Bounds on the magnetization curve of the spin-1/2 Heisenberg antiferromagnet on the pendant-spin NbO net, J = (1, 1/3)

Spins 1/2 sit on the infinite NbO net with one extra site hanging from every site. Its 3D cell has six sites (A1 to A3, B1 to B3), and A2(−1,−1,0) is A2 shifted by (−1,−1,0) cells. Each cell's nine bonds form two symmetry classes:
class 1, J₁ = 1: A1–A2, A1–A2(−1,−1,0), A1–A3(−1,0,0), A1–A3(0,0,1), A2–A3, A2–A3(0,1,1) (making a connected net)
class 2, J₂ = 1/3: A1–B1, A2–B2, A3–B3 (to the pendant sites, making dimers)
H = Σ J Sᵢ·Sⱼ − h Σ Sᶻᵢ counts each bond once, with ħ = 1. Bound the ground-state energy per site e at every h ≥ 0, and the field h* at which all spins become polarized.

Decimal bounds and ranges are rounded outwards (lower ends down, upper ends up). Gaps and the trial energy's size come from the rounded bounds.

Let c₁, c₂ be the mean of ⟨S·S⟩ over each class, and m that of ⟨Sᶻ⟩, which by site letter is m = (1/2)m(A) + (1/2)m(B). Then e = c₁ + (1/6)c₂ − hm. A piece with total spin T has Tᶻ ≤ T, so any rising line under its levels, plotted against T, is an operator inequality in Tᶻ. Averaged over the piece's symmetry copies, it holds for these means in any state. S₁, S₂, … are a piece's spins as listed, and a sum of spins shares its letter with its quantum number.

The bond A1–A2 has levels −3/4, 1/4 at T = 0, 1, so c₁ ≥ max[−3/4, 2m(A) − 3/4].
The bond A1–B1 likewise gives c₂ ≥ max[−3/4, m(A) + m(B) − 3/4].
(a) On the four-arm star {A1, A2, A3(−1,0,0), A3(0,0,1), A2(−1,−1,0)}, K = S₂+S₃+S₄+S₅ and T = S₁+K give S₁·K = (1/2)T(T+1) − (1/2)K(K+1) − 3/8. Its lowest level for each T is −1, −3/2, 1 at T = 1/2, 3/2, 5/2, and Tᶻ averages to 5m(A). So
  4c₁ ≥ max[−3/2, (25/2)m(A) − 21/4].
(b) On the five-arm star {A1, A2, B1, A3(−1,0,0), A3(0,0,1), A2(−1,−1,0)}, K = S₂+…+S₆ and T = S₁+K give S₁·K = (1/2)T(T+1) − (1/2)K(K+1) − 3/8. Its lowest level for each T is −3/4, −5/4, −7/4, 5/4 at T = 0, 1, 2, 3, and Tᶻ averages to 5m(A) + m(B). So
  4c₁ + c₂ ≥ max[−7/4, 15m(A) + 3m(B) − 31/4].

Minimizing e under these, with c₁ ≤ 1/4, c₂ ≤ 1/4, |m(A)| ≤ 1/2 and |m(B)| ≤ 1/2, gives a broken line:
h | optimal c₁, c₂ | optimal m(A), m(B) | e ≥
0 to 1/3 | −3/8, −1/4 | 3/16, 5/16 | −5/12 − (1/4)h
1/3 to 13/3 | −3/8, −1/16 | 3/16, 1/2 | −37/96 − (11/32)h
above 13/3 | 1/4, 1/4 | 1/2, 1/2 | 7/24 − (1/2)h
As e is concave in h, and its slope is at least −1/2, only the corners need proof, each by a positive combination of the inequalities:
  h = 0: e = (1/3)c₁ + (1/6)(4c₁ + c₂) ≥ −1/8 − 7/24 = −5/12
  h = 1/3: e = (1/6)(c₂ − m(A) − m(B)) + c₁ ≥ −1/8 − 3/8 = −1/2
  h = 13/3: e = 2(−m(B)) + (c₁ − 2m(A)) + (1/6)(c₂ − m(A) − m(B)) ≥ −1 − 3/4 − 1/8 = −15/8

Trial states give upper bounds. In the cone state the spins have azimuth 0° at A1, 180° at A2, 0° at A3, 180° at B1, 0° at B2, 180° at B3, advancing by 180°, 180° and 180° per cell along the axes, and one polar angle θ. So e ≤ −(7/24) sin²θ + (7/24) cos²θ − (1/2)h cos θ, which is least at cos θ = (3/7)h, up to 1.
State 1 has A1 down and the rest up: c₁ = −1/12, c₂ = 1/12 and m = 1/3, so e ≤ −5/72 − (1/3)h.
State 2 has all spins up: c₁ = 1/4, c₂ = 1/4 and m = 1/2, so e ≤ 7/24 − (1/2)h.

The pieces are added one at a time below. Gaps are relative to 0.291, the size of the trial energy at h = 0. The last column is what the inequalities allow once e is at most the trial energy, before that is rounded.
h | e ≥ from bonds | with (a) | with (b) | e ≤ | gap | m over its saturated value
0 | −0.875 | −0.500 | −0.417 | −0.291 (cone) | 43% | ≤ 0.74
1 | −1.042 | −0.730 | −0.730 | −0.402 (state 1) | 113% | ≤ 0.89
2 | −1.292 | −1.073 | −1.073 | −0.736 (state 1) | 116% | 0.31 to 0.98
3 | −1.542 | −1.417 | −1.417 | −1.208 (state 2) | 72% | 0.53 to 1.00
4 | −1.792 | −1.761 | −1.761 | −1.708 (state 2) | 18% | 0.65 to 1.00

Above h = 13/3 the lower bound equals the polarized state's energy, so h* ≤ 13/3. The cone is lower than that state up to h = 7/3. Small tilts εu, with u = 1, −1, 1, 0, 0, 0 on A1, A2, A3, B1, B2, B3 and reversed with each step along the first, second or third axis, do better. As Σ(uᵢ − uⱼ)² is 24 and 3 by class, they change a cell's energy by ε²/2 times hΣSᵢuᵢ² − ΣJSᵢSⱼ(uᵢ − uⱼ)² = (3/2)h − 25/4, which is negative for h < 25/6. So 4.166 ≤ h* ≤ 4.334.